Relaxation rate of a facilitated spin chain

In equilibrium the sites of an infinite chain independently hold 0 or 1, with probabilities 1/3 and 2/3. Site i is redrawn at rate 1 if at least one of the sets {i − 1}, {i + 1, i + 2}, {i + 1, i + 3} and {i + 2, i + 3} holds only 1's, and is frozen otherwise. Bound the generator's gap Δ.

All bounds are rounded outwards (lower ones down, upper ones up). The percentage width comes from the printed bounds.

Minus the generator is H = Σhᵢ, where hᵢ = g(1 − average over site i), and the rate g depends on the context, which is written with a dot for that site. A site with 111 on its right is always mobile, so that string can spread to free any site, and only constants are invariant.

On 2 free sites (in parentheses) between fixed ones, the nonzero blocks of H are
0(00,01,10,11)011 (and 5 more with this spectrum): [[2,−2,0,0], [−1,3,0,−2], [0,0,2,−2], [0,−1,−1,2]]/3, characteristic polynomial x(x − 1)(3x² − 6x + 2), eigenvalues 0, (3 − √3)/3, 1, (3 + √3)/3
0(00,01,10,11)110 (and 5 more with this spectrum): [[4,−2,−2,0], [−1,3,0,−2], [−1,0,3,−2], [0,−1,−1,2]]/3, eigenvalues 0, 1 (×2), 2
0(01,10,11)010 (and 1 more with this spectrum): [[2,0,−2], [0,2,−2], [−1,−1,2]]/3, eigenvalues 0, 2/3, 4/3
0(10,11)000 (and 1 more with this spectrum): [[2,−2], [−1,1]]/3, eigenvalues 0, 1

On 3 free sites, the slowest blocks of H are
0(000,001,010,011,100,101,110,111)011: [[2,−2,0,0,0,0,0,0], [−1,3,0,−2,0,0,0,0], [0,0,2,−2,0,0,0,0], [0,−1,−1,4,0,0,0,−2], [0,0,0,0,4,−2,−2,0], [0,0,0,0,−1,3,0,−2], [0,0,0,0,−1,0,3,−2], [0,0,0,−1,0,−1,−1,3]]/3, characteristic polynomial x(x − 1)²(9x² − 21x + 8)(9x³ − 33x² + 32x − 6), eigenvalues 0, 0.245, (7 − √17)/6, 1 (×2), 1.25, …
1(000,001,010,011,100,101,110,111)000 (and 1 more with this spectrum): [[2,0,0,0,−2,0,0,0], [0,2,0,0,0,−2,0,0], [0,0,4,−2,0,0,−2,0], [0,0,−1,3,0,0,0,−2], [−1,0,0,0,3,0,−2,0], [0,−1,0,0,0,3,0,−2], [0,0,−1,0,−1,0,4,−2], [0,0,0,−1,0,−1,−1,3]]/3, characteristic polynomial x(x − 1)²(3x² − 6x + 2)(9x³ − 36x² + 39x − 8), eigenvalues 0, 0.266, (3 − √3)/3, 1 (×2), 1.48, …

Upper bounds. A test function Σₓe^(ikx)uₓ gives Δ ≤ f/S, its Dirichlet form over its variance, per site. Below, [w] is 1 where the string w occurs and 0 elsewhere. For u = [000000] at k = 0, f sums probability × rate × |change|² over one direction of each move that contributes: 00000(1→0)011 8/19683 × 1/3 × 4; 00000(1→0)101 8/19683 × 1/3 × 1; 00000(1→0)11 8/6561 × 1/3 × 1; 10000(1→0)011 16/19683 × 1/3 × 1; 1(1→0)00000 4/2187 × 1/3 × 1. S is the Fourier sum of the covariances at all distances, and both come from unrounded values. The best few distinct bounds from each length of string, with k the best multiple of π/2 or π/3 for each u:
u | mean | covariance at distance 0, 1, … | k | S | f | Δ ≤
[0] | 1/3 | 2/9 | 0 | 2/9 | 148/729 | 74/81
[00] | 1/9 | 8/81, 2/81 | 0 | 4/27 | 100/729 | 25/27
[01] | 2/9 | 14/81, −4/81 | π | 22/81 | 208/729 | 104/99
[000] | 1/27 | 26/729, 8/729, 2/729 | 0 | 46/729 | 116/2187 | 58/69
[101] | 4/27 | 92/729, −16/729, 8/729 | π | 140/729 | 424/2187 | 106/105
[0000] | 1/81 | 80/6561, 26/6561, 8/6561, 2/6561 | 0 | 152/6561 | 116/6561 | 29/38
[00000] | 1/243 | 242/59049, 80/59049, 26/59049, 8/59049, … | 0 | 158/19683 | 116/19683 | 58/79
[000000] | 1/729 | 0.00137, 0.000455, 80/531441, 26/531441, … | 0 | 1444/531441 | 116/59049 | 261/361
Optimizing u on 2, 3, 7, 9 sites (2, 4, 64, 256 parameters, 0.3 s) gives Δ ≤ 0.856, 0.771, 0.487, 0.443 at k = 0.

Lower bounds. Let εₘ be the least nonzero level of m consecutive terms with the worst fixed boundary. Terms more than 3 apart commute, so their products are ≥ 0, and ‖h‖ ≤ 1. Squaring the block and adding its translates, as Knabe did, then gives Δ ≥ (mεₘ − 3²)/(m − 3), which no length below makes positive. More flexibly, a semidefinite program makes Σᵢⱼhᵢhⱼ/(m − |i − j|) − γΣhᵢ/m + Y⊗1 − 1⊗Y ≥ 0 on the block, where Y acts on the excited states of m − 1 terms, within each class of strings that they connect. Over all translates Y cancels and only distant products are missing, so H² ≥ γH and Δ ≥ γ.
m | largest matrix | εₘ ≥ | that boundary | unknowns in Y | γ | seconds
4 | 16 | 0.2074 | 1…000 | 408 | 0.102 | 0.1
5 | 32 | 0.1777 | 1…000 | 1832 | 0.107 | 2
6 | 64 | 0.1598 | 1…000 | 7752 | 0.107 | 90
7 | 128 | 0.1483 | 1…000 | – | not run | 0.1
8 | 256 | 0.1404 | 1…000 | – | not run | 0.6

What mattered at m = 5. Each version of that inequality is limited by a worst block state (uncertified), whose products at distance 0, 1, … add up to about the best γ, in units of its energy. With Y = 0 it has 7, 26, 19, 14, 34% of its energy on successive terms, whereas Y forces equal shares.
version | % of its energy in the leading contexts | products by distance | γ
Y = 0 | 1·011: 32, 0·011: 29, 0·110: 19, 0·101: 16, the rest: 4 | 1.000, 0.135, −0.802, −0.714, 0.016 | none
no products beyond distance 3 | 1·000: 94, 1·100: 4, 1·010: 1, the rest: 1 | 1.000, −0.935, 0.037, 0.003 | 0.104
full | 1·000: 95, 1·100: 4, the rest: 1 | 1.000, −0.939, 0.042, 0.004, 0.001 | 0.107

So 0.107 ≤ Δ ≤ 0.443, a width of 76% of the upper bound.